Exactly solvable pieces for the SU(3) Heisenberg model on the square-hexagon-dodecagon lattice, J = (3/4, 1/2, 1)

SU(3) spins, each with three colours, sit on the infinite square-hexagon-dodecagon lattice (4.6.12). Its 2D cell has twelve sites (A1 to A12), and A10(−1,1) is A10 shifted by (−1,1) cells. Each cell's 18 bonds form three symmetry classes:
class 1, J₁ = 3/4: A1–A4, A2–A3, A5–A6, A7–A9, A8–A11, A10–A12 (making dimers)
class 2, J₂ = 1/2: A1–A2, A3–A4, A5–A11, A6–A8, A7–A10, A9–A12 (making dimers)
class 3, J₃ = 1: A1–A5, A2–A10(−1,1), A3–A8(0,1), A4–A9, A6–A7, A11–A12(−1,0) (making dimers)
H = Σ J Pᵢⱼ counts each bond once, and Pᵢⱼ swaps two sites' colours. Bound the ground-state energy per site, e.

Decimal bounds are rounded outwards (lower ones down, upper ones up). Gaps and percentages come from the printed numbers.

Let pₖ be the mean of ⟨P⟩ over class k. The classes have 1/2, 1/2 and 1/2 bonds per site, so e = (3/8)p₁ + (1/4)p₂ + (1/2)p₃. An operator inequality on a small piece, averaged over its symmetry copies, constrains p₁, p₂ and p₃ in any state. Minimizing e under such constraints gives a lower bound. A piece's sites are numbered as listed. The sum C of all swaps within a set equals Σ (column − row) over the boxes of its Young diagram, which has at most three rows, and subsets' diagrams combine by the Littlewood–Richardson rule. Diagrams are given by row lengths, in the order of the C terms.

Single bonds allow −1 ≤ p₁, p₂, p₃ ≤ 1, so e ≥ −9/8, with the optimum p = (−1, −1, −1).

Stars.
(a) On the three-arm star {A1, A2, A4, A5}, P₁₂+P₁₃+P₁₄ = C(1…4) − C(2…4) has minimum −2, at [2,1,1] [2,1] (C = −2, 0), and next −1, at [3,1] [3] (C = 2, 3). Its bonds 1–3 (class 1), 1–2 (class 2) and 1–4 (class 3) give p₁ + p₂ + p₃ ≥ −2, which the last optimum's −3 violates.
By p₁ ≥ −1, p₃ ≥ −1 and (a), e = (1/8)p₁ + (1/4)p₃ + (1/4)(p₁ + p₂ + p₃) ≥ −1/8 − 1/4 − 1/2 = −7/8, now at p = (−1, 0, −1).

Complete multipartite pieces.
(b) On the square {A1, A3, A2, A4} (opposite corners first), P₁₃+P₁₄+P₂₃+P₂₄ = C(1…4) − C(3,4) − C(1,2) has minimum −2, at [2,1,1] [2] [1,1] (C = −2, 1, −1) and [2,2] [2] [2] (C = 0, 1, 1), up to swapping like groups of sites, and next 0, for example at [2,1,1] [1,1] [1,1] (C = −2, −1, −1). Its bonds 1–4, 2–3 (class 1) and 1–3, 2–4 (class 2) give 2p₁ + 2p₂ ≥ −2, which the last optimum's −2 just meets.
They gain nothing, as p = (−1, 0, −1) still satisfies the one inequality kept for these pieces.

Trial states give upper bounds.
A group of n sites, antisymmetrized in n colours, has P = −1 inside. Between groups of n and m sites with s colours in common, ⟨P⟩ = s/(nm).
Colour {A1, A5} with 1,2, {A2, A10(−1,1)} with 2,3, {A3, A8(0,1)} with 1,2, {A4, A9} with 2,3, {A6, A7} with 1,3 and {A11, A12(−1,0)} with 1,3, and repeat in every cell. Then p₁ = 1/4, p₂ = 1/4 and p₃ = −1, so e ≤ −11/32 = −0.34375.
Random colours have e = 3/8, and the trial state gains 23/32 on that.

Each row keeps the pieces above it, except in the last column. Gaps run from the exact fractions above to the −11/32 of the trial state, relative to that gain.
pieces added | inequalities kept for these pieces (the strongest for each left side) | e ≥ | gap | e ≥ from these and single bonds
single bonds | 6 | −1.1250 | 109% | −1.1250
stars | 4 | −0.8750 | 74% | −0.8750
complete multipartite pieces | 1 | −0.8750 | 74% | −0.8750
The last column also rests on:
  for complete multipartite pieces, e = (1/8)p₁ + (1/2)p₃ + (1/8)(2p₁ + 2p₂) ≥ −1/8 − 1/2 − 1/4 = −7/8
Of the inequalities kept in all rows together, three aren't printed above, as no bound in the table needs them.

So −0.8750 ≤ e ≤ −0.3437. The trial state leaves slack 5/4 in p₁ ≥ −1, 0 in p₃ ≥ −1 and 3/2 in (a). Multiplied by 1/8, 1/4 and 1/4, that is 29%, 0% and 71% of the gap of 17/32. With e ≤ −11/32, the inequalities above force p₃ ≤ 0.063.

Varying J₁ alone needs no new inequality. The bound is then a broken line:
J₁ | optimal p | e ≥
0 to 1/2 | (0, −1, −1) | −3/4
1/2 to 2 | (−1, 0, −1) | −1/2 − (1/2)J₁